Quantum bond vibrations in a C₃₀H₁₈ skeleton with seven six-membered rings

In a Su–Schrieffer–Heeger model without Coulomb terms, 30 π electrons in all, each of spin ½, move on 30 carbon atoms, bonded along 1–2–3–4–5–6–1, 3–10–9–8–7–4, 8–14–15–16–17–18–19–20–21–22–17, 9–11–12–13–14, 11–26–25–24–23–12, 13–18, 24–30–29–28–27–25. The one-electron matrix h has −t on each of the 36 bonds, and each t is the coordinate of its own untruncated oscillator, with the potential (t − 1)²/κ and the quantum ω. In units of an unstrained bond's hopping, κ = 0.4 and ω = 0.2. Enclose the ground energy E, counted from the free oscillators' zero-point energy.

Bounds are rounded outwards (lower ones down, upper ones up), and both terms of a bond's energy are rounded so as to lower it. The tables' gaps come from the printed numbers.

At t = 1, det(x + h) = x³⁰ − 36x²⁸ + 576x²⁶ − 5424x²⁴ + 33559x²² − 144245x²⁰ + 444053x¹⁸ − 994531x¹⁶ + 1628799x¹⁴ − 1942832x¹² + 1665211x¹⁰ − 1000241x⁸ + 403992x⁶ − 102457x⁴ + 14415x² − 841. The occupied Hückel levels are −2.607, −2.296, −2.276, −1.976, −1.689, −1.605, −1.397, −1.296, −1.265, −1.144, −1.067, −0.869, −0.725, −0.521, −0.433, which give −42.332. A Lewis structure that doubles 1–2, 3–10, 4–7, 5–6, 8–9, 11–26, 12–23, 13–14, 15–16, 17–22, 18–19, 20–21, 24–30, 25–27, 28–29, at t = 1.4, gives E ≤ −15·2.4 = −36.

At any geometry the electrons' energy is at least −tr|X|, with X = h − μ, and tr|X| ≤ tr(A + XA⁻¹X)/2 for every matrix A > 0. That is quadratic in the t's, so H lies above a set of softened harmonic oscillators. For μ = 0 and a diagonal A, each atom adds −A/2. A bond gains −ct², with c the mean of 1/A on its two atoms, and its ground energy is −c/(1 − κc) + (ω/2)(√(1 − κc) − 1).
A = 2, as in McClelland's bound, gives E ≥ −30·1 − 36(0.625 + 0.0106) = −52.8816. Better, take A = 1.8 on the 18 atoms with two bonds and 2.2 on the twelve atoms with three bonds:
ten bonds of type 2–2: c = 5/9, 1 − κc = 7/9, energy −0.7143 − 0.0119
16 bonds of type 2–3: c = 50/99, 1 − κc = 79/99, energy −0.633 − 0.0107
ten bonds of type 3–3: c = 5/11, 1 − κc = 9/11, energy −0.5556 − 0.0096
So E ≥ −(18·1.8 + 12·2.2)/2 − 10·0.7262 − 16·0.6437 − 10·0.5652 = −52.6132.

From above, relaxing the bonds to t = 1 + κp, with p the bond order, moves the levels to −3.17, −2.83, −2.81, −2.43, −2.10, −2.00, −1.75, −1.62, −1.58, −1.40, −1.31, −1.08, −0.93, −0.69, −0.58, at an elastic cost of 5.116. From the unrounded levels, that determinant gives E ≤ −47.435, and mixing in states with one phonon and one electron–hole pair gives E ≤ −47.574 (70 ms). The unrounded levels' HOMO–LUMO gap goes from 0.867 to 1.155. The tables give upper minus lower bound relative to the upper bound's gain over Hückel, here 5.242. The choice A = |X|, with μ at the Fermi level, makes the inequality exact at one geometry. At the relaxed one its diagonal is 1.67, 1.62, 1.97, 1.97, 1.62, 1.67, 1.56, 1.93, 1.93, 1.56, 1.93, 1.94, 1.87, 1.91, 1.64, 1.61, 1.97, 1.94, 1.63, 1.68, 1.68, 1.62, 1.55, 1.97, 1.97, 1.56, 1.62, 1.67, 1.67, 1.62. The first two rows are worked above, and each later bound is a separate certificate with a full matrix A.
A | E ≥ | gap
a number | −52.8816 | 101%
by number of bonds | −52.6132 | 96%
|X| with every t ≈ 1.24 | −48.047 | 9.0%
|X| at the relaxed geometry | −47.995 | 8.0%
optimized (10 ms) | −47.987 | 7.9%

At the relaxed geometry the comparison potential touches the true one and is convex, so for classical nuclei that geometry is the global minimum (to 10⁻⁶ in energy). The optimized A leaves frequencies of 0.80 to 0.91 times ω. Against the determinant it loses 0.552, 1.4% of that in the potential's minimum and 98.6% in zero-point energy, while the phonon admixture gains 0.139. Uncertified:
bonds | Hückel p | relaxed t | mean t in the lower bound
1–2, 5–6, 27–28, 29–30 | 0.73 | 1.30 | 1.29
1–6, 28–29 | 0.60 | 1.23 | 1.23
2–3, 25–27 | 0.55 | 1.22 | 1.21
3–4, 24–25 | 0.50 | 1.21 | 1.20
3–10, 4–7, 25–26 | 0.57 | 1.23 | 1.23
4–5, 24–30 | 0.55 | 1.21 | 1.21
7–8 | 0.66 | 1.27 | 1.26
8–9, 11–12 | 0.51 | 1.20 | 1.20
8–14, 9–11 | 0.42 | 1.16 | 1.16
9–10, 11–26 | 0.66 | 1.27 | 1.27
12–13 | 0.44 | 1.16 | 1.17
12–23 | 0.65 | 1.27 | 1.26
13–14 | 0.61 | 1.25 | 1.24
13–18 | 0.50 | 1.20 | 1.20
14–15 | 0.55 | 1.22 | 1.22
15–16 | 0.74 | 1.30 | 1.30
16–17 | 0.54 | 1.21 | 1.21
17–18 | 0.53 | 1.22 | 1.21
17–22 | 0.56 | 1.22 | 1.22
18–19 | 0.57 | 1.22 | 1.22
19–20 | 0.71 | 1.29 | 1.29
20–21 | 0.61 | 1.24 | 1.24
21–22 | 0.72 | 1.29 | 1.29
23–24 | 0.58 | 1.23 | 1.23

one change | range of relaxed t | E ≥, relaxed A | E ≥, optimized A | E ≤ | gap
ω = 0.03 | as above | −47.520 | −47.519 | −47.458 | 1.2%
ω = 0.3 | as above | −48.274 | −48.257 | −47.633 | 12%
ω = 0.5 | as above | −48.833 | −48.787 | −47.737 | 19%
ω = 1 | as above | −50.231 | −50.062 | −47.941 | 38%
κ = 0.1 | 1.04 to 1.07 | −43.761 | −43.761 | −43.646 | 8.8%
κ = 0.2 | 1.08 to 1.15 | −45.180 | −45.178 | −44.958 | 8.4%
κ = 0.3 | 1.12 to 1.23 | −46.591 | −46.586 | −46.266 | 8.1%
κ = 1.2 | 1.41 to 1.94 | −59.064 | −59.030 | −58.017 | 6.5%
κ = 1.5 | 1.49 to 2.19 | −63.177 | −63.134 | −61.942 | 6.1%